Exactly solvable pieces for the mixed-spin (1, 1/2) Heisenberg model on the two-sublattice hyperoctagon lattice

Spins 1 (A sites) and 1/2 (B sites) sit on the infinite hyperoctagon lattice (the cubic three-coordinated net (10,3)-a). Its 3D cell has eight sites (A1 to A4, B1 to B4), and B3(0,0,−1) is B3 shifted by (0,0,−1) cells. Each cell's twelve bonds are equivalent, with J = 1: A1–B1, A1–B2, A1–B3, A2–B1, A2–B3(0,0,−1), A2–B4, A3–B2(1,0,0), A3–B3, A3–B4(0,−1,1), A4–B1, A4–B2(0,1,0), A4–B4(−1,0,0).
H = Σ J Sᵢ·Sⱼ counts each bond once, with ħ = 1. Bound the ground-state energy per site, e.

Decimal bounds are rounded outwards (lower ones down, upper ones up). Gaps and percentages come from the printed numbers.

Let c be the mean of ⟨S·S⟩ over the bonds. There are 3/2 bonds per site, so e = (3/2)c. An operator inequality on a small piece, averaged over its symmetry copies, constrains c in any state. Minimizing e under such constraints gives a lower bound. A piece's sites are numbered as listed, and a sum of spins shares its letter with its quantum number.

Single bonds allow −1 ≤ c ≤ 1/2 for spins 1/2 and 1, so e ≥ −3/2, with the optimum c = −1.

Stars.
(a) On the three-arm star {B1, A1, A2, A4}, K = S₂+S₃+S₄ and T = S₁+K give S₁·K = (1/2)T(T+1) − (1/2)K(K+1) − 3/8, with minimum −2 at (K, T) = (3, 5/2) (next −3/2 at (2, 3/2), then −1 at (1, 1/2)). Its three bonds give 3c ≥ −2, which the last optimum's −3 violates.
By (a), e = (1/2)(3c) ≥ −1, now at c = −2/3.

Trial states give upper bounds.
Put B1, B2, B3 and B4 down and A1, A2, A3 and A4 up in every cell. Then 12 of 12 bonds are antiparallel, so c = −1/2 and e ≤ −3/4 = −0.75.
On each antiparallel bond, with i up and j down, now apply exp(−2iθ SˣᵢSʸⱼ), and write s = sin θ, u = cos θ. These gates commute, and a partner of spin S shortens a site's mean spin by u^(2S). Summing 2S over a site's partners gives m = 3 (A1, A2, A3, A4) and 6 (B1, B2, B3, B4). With g = uᵐ⁻¹, a gated bond's ⟨S·S⟩ is multiplied by gᵢgⱼ + s(gᵢ + gⱼ):
  c = −(1/2)u⁷ − (1/2)su² − (1/2)su⁵
At s = 0.24, c ≈ −0.622797 and e ≤ −0.9341.

Each row keeps the pieces above it, except in the last column. Gaps run from the exact fractions above to the −0.9341 of the gated state, relative to its magnitude.
pieces added | inequalities kept for these pieces (the strongest for each left side) | e ≥ | gap | e ≥ from these and single bonds
single bonds | 2 | −1.5000 | 61% | −1.5000
stars | 1 | −1.0000 | 7.1% | −1.0000

So −1.0000 ≤ e ≤ −0.9341.